Hydrogen in a spherical cavity with a harmonic potential: local-energy bounds

In atomic units, H = −½∇² − 1/r + 0.03125r² acts in the 3D continuum region r < 3, with ψ = 0 at r = 3. Bound E, the lowest level with ℓ = 2, from both sides. Levels are counted within that sector.

Bounds, including intermediate ones, are rounded outwards (lower ones down, upper ones up). Gaps and shortfalls come from the printed numbers.

The term 0.03125r² is at least 0. Removing the wall at r = 3 lowers every level, to the Coulomb level n = 2 + 1 = 3, so E ≥ −1²/(2·3²) ≥ −0.05556. A share 0.17 of the kinetic energy holds −1/r above its level n = 3, −(1/18)/0.17. The other 0.83 sees the empty cavity, whose lowest level exceeds 1.845, so E ≥ 0.83·1.845 − (1/18)/0.17 ≥ 1.204. The tangent 1/r ≤ (9/8)/r² + 2/9 turns the empty cavity's Bessel order 5/2 into 2. That function's first positive zero exceeds 5.135, so E ≥ 5.135²/18 − 2/9 ≥ 1.242.

Put r = 3x and write the radial function as r² f(x). On 0 < x < 1,
  Hf = [−16x f″ − 96f′ − (96 − 81x³)f]/(288x).
The boundary condition is f(1) = 0. If f > 0 inside, E lies between the extremes of the local energy e = Hf/f (Barta). For e to stay finite, f needs f′(0) = −f(0) (the cusp) and f″(1) = −6f′(1).

For f = a₀ + a₁x + a₂x² + a₃x³ that means a₀ + a₁ = 0, a₀ + a₁ + a₂ + a₃ = 0 and 3a₁ + 7a₂ + 12a₃ = 0, so f = 5 − 5x − 3x² + 3x³ = (1 − x)(5 − 3x²). Then e = (128 + 32x + 45x² − 27x⁴)/(160 − 96x²), which is least at x = 0 and greatest at x = 1, so 0.8 ≤ E ≤ 89/32.

Degree 4 allows:
  f = (1 − x)(4 − 6x² + 3x³) = 4 − 4x − 6x² + 9x³ − 3x⁴,
  f′ = −4 − 12x + 27x² − 12x³,
  f″ = −12 + 54x − 36x²,
  288x·Hf = 1728x − 2880x² + 1188x³ − 36x⁴ − 486x⁵ + 729x⁶ − 243x⁷,
  e = (192 − 128x + 4x² − 54x⁴ + 27x⁵)/(128 − 192x² + 96x³).
Expand both polynomials in x^j(1 − x)^(5 − j):
j | numerator | denominator | ratio
0 | 192 | 128 | 1.500
1 | 832 | 640 | 1.300
2 | 1412 | 1088 | 1.298
3 | 1164 | 800 | 1.455
4 | 406 | 256 | 1.586
5 | 41 | 32 | 1.281
The denominators are positive, so f has no other zero and e is a weighted mean of the ratios. Rows 5 and 4 prove 1.281 ≤ E ≤ 1.586. Subdivision sharpens that to 1.281 ≤ E ≤ 1.500, with e least at x = 1.

Degree 9 does better:
  f = (1 − x)(96 − 133x² + 3x³ + 81x⁴ + 16x⁵ − 70x⁶ + 36x⁷ − 6x⁸) = 96 − 96x − 133x² + 136x³ + 78x⁴ − 65x⁵ − 86x⁶ + 106x⁷ − 42x⁸ + 6x⁹,
  f′ = −96 − 266x + 408x² + 312x³ − 325x⁴ − 516x⁵ + 742x⁶ − 336x⁷ + 54x⁸,
  f″ = −266 + 816x + 936x² − 1300x³ − 2580x⁴ + 4452x⁵ − 2352x⁶ + 432x⁷,
  288x·Hf = 39008x − 39456x² − 50208x³ + 36736x⁴ + 86283x⁵ − 123192x⁶ + 66030x⁷ − 13329x⁸ − 7542x⁹ + 8586x¹⁰ − 3402x¹¹ + 486x¹²,
  e = (39008 − 448x − 50656x² − 13920x³ + 72363x⁴ − 50829x⁵ + 15201x⁶ + 1872x⁷ − 5670x⁸ + 2916x⁹ − 486x¹⁰)/(27648 − 38304x² + 864x³ + 23328x⁴ + 4608x⁵ − 20160x⁶ + 10368x⁷ − 1728x⁸).
Expand both polynomials in x^j(1 − x)^(10 − j):
j | numerator | denominator | ratio
0 | 39008 | 27648 | 1.41088
1 | 389632 | 276480 | 1.40926
2 | 1700672 | 1205856 | 1.41034
3 | 4245664 | 3012192 | 1.40949
4 | 6710603 | 4762944 | 1.40892
5 | 7027861 | 4984992 | 1.40980
6 | 4948613 | 3507840 | 1.41073
7 | 2321038 | 1645344 | 1.41067
8 | 696851 | 494208 | 1.41004
9 | 121389 | 86112 | 1.40966
10 | 9351 | 6624 | 1.41168
Rows 4 and 10, rounded outwards, prove 1.40891 ≤ E ≤ 1.41169. Subdivision sharpens that to 1.40965 ≤ E ≤ 1.41169, with e least near x = 0.36.

The next level in the sector is Δ ≈ 2.60 higher. Polynomials fitted to flatten e about a numerical solution's energy, checked exactly, give:
degree | lower | upper | gap/Δ | seconds
5 | 1.34 | 1.48 | 0.054 | 0.01
7 | 1.4075 | 1.4126 | 0.0020 | 0.01
9 | 1.41002 | 1.41013 | 4.2e-5 | 0.01
11 | 1.4100720 | 1.4100736 | 6.2e-7 | 0.02

At E ≈ 1.410 the eigenfunction's series begins 1 − x − 1.38x² + 1.40x³ + 0.883x⁴ − 0.920x⁵, and f/96 begins 1 − x − 1.39x² + 1.42x³ + 0.813x⁴ − 0.677x⁵. The printed f of degree 9 has ⟨r⟩ ≈ 1.881, against 1.881 for the eigenfunction (both uncertified). Its bounds are 7.8e-4 Δ apart, while its mean energy is only 7.4e-9 Δ above E (from unrounded values). The comparison bounds fall short of the best upper bound by 0.56 Δ (free atom), 0.079 Δ (shared kinetic energy) and 0.065 Δ (inverse-square tangent).

Local-energy bounds on the lowest level at four values of ℓ:
ℓ | lower | upper
0 | −0.3745 | −0.3744
1 | 0.5751 | 0.5752
2 | 1.4100 | 1.4101
3 | 2.3367 | 2.3368
So E lies above the lowest levels of ℓ = 0 and 1, and below every level of ℓ = 3.